Gap of a frustration-free condensate with 4 modes

N bosons with annihilators a, b, c, d have the Hamiltonian H/N, where H = B₁†B₁ + B₂†B₂ + B₃†B₃ + B₄†B₄ + B₅†B₅ + B₆†B₆ + B₇†B₇ and
B₁ = a² − bd
B₂ = a² − c²
B₃ = a² − d²
B₄ = ac − d²
B₅ = ad − c²
B₆ = b² − c²
B₇ = c² − d²
Bound the least nonzero level Δ as N → ∞.

All bounds are rounded outwards (lower ones down, upper ones up). The percentage width comes from the printed bounds.

H is a sum of positive terms hᵢⱼ, one for each pair of particles. On monomials in the creation operators it acts by differentiation, and is an integer matrix. Two particles: H = [[6,0,0,0,−1,−2,−2], [0,1,0,0,0,0,−2], [0,0,1,0,0,−2,0], [0,0,0,2,0,−2,0], [−2,0,0,0,1,0,0], [−2,0,−1,−2,0,8,−2], [−2,−1,0,0,0,−2,6]] on a²,ac,ad,b²,bd,c²,d²; and H = 0 on any other pair. So a pair term has norm at most 10.081.

Upper bounds. A condensate φ on which every B vanishes has zero energy. Move one boson to an eigenvector of the weighted sum of ∇B∇Bᵀ/|φ|². That state is an eigenstate of H/N up to an error of order 1/√N, so each nonzero eigenvalue x is at least Δ. For example, by amplitudes a:b:c:d,
1:1:1:1 has [[14,−2,−5,−7], [−2,5,−4,1], [−5,−4,17,−8], [−7,1,−8,14]]/4, x(16x³ − 200x² + 738x − 693) = 0, so Δ ≤ 1.4295.

Lower bounds. H² sums products of pair terms that coincide (≥ 0), share one particle (T) or are disjoint (R ≥ 0). If T + tR ≥ κH for n particles and some fixed t, averaging over the n-subsets of N particles gives T + tR(n − 3)/(N − 3) ≥ κH(N − 2)/(n − 2). For large N the left side is at most H², so Δ ≥ κ/(n − 2).

Lower bounds on Δ as n grows. Knabe's version uses only the n-particle gap ε and the pair term's norm, and the other columns are κ/(n − 2):
n | largest matrix | gap ε of H ≥ | Knabe (ε − 10.081)/(n − 2) | t = 0 | t = 1 | t = 100 | seconds
3 | 20 | 0.4368 | none | fails (≈ −3.1) | fails (≈ −3.1) | fails (≈ −3.1) | 0.02
4 | 35 | 1.704 | none | fails (≈ −1.1) | fails (≈ −0.70) | 0.206 | 0.03
5 | 56 | 3.305 | none | fails (≈ −0.44) | 0.244 | 1.404 | 0.04
7 | 120 | 7.322 | none | 0.175 | 1.00 | 1.4202 | 0.08
10 | 286 | 12.39 | 0.288 | 0.415 | 1.18 | 1.4244 | 0.4

So 1.4244 ≤ Δ ≤ 1.4295, a width of 0.36% of the upper bound. A worst state (uncertified) at n = 10, t = 100 has mean composition 23:30:23:24%, against 25:25:25:25% for the best condensate above.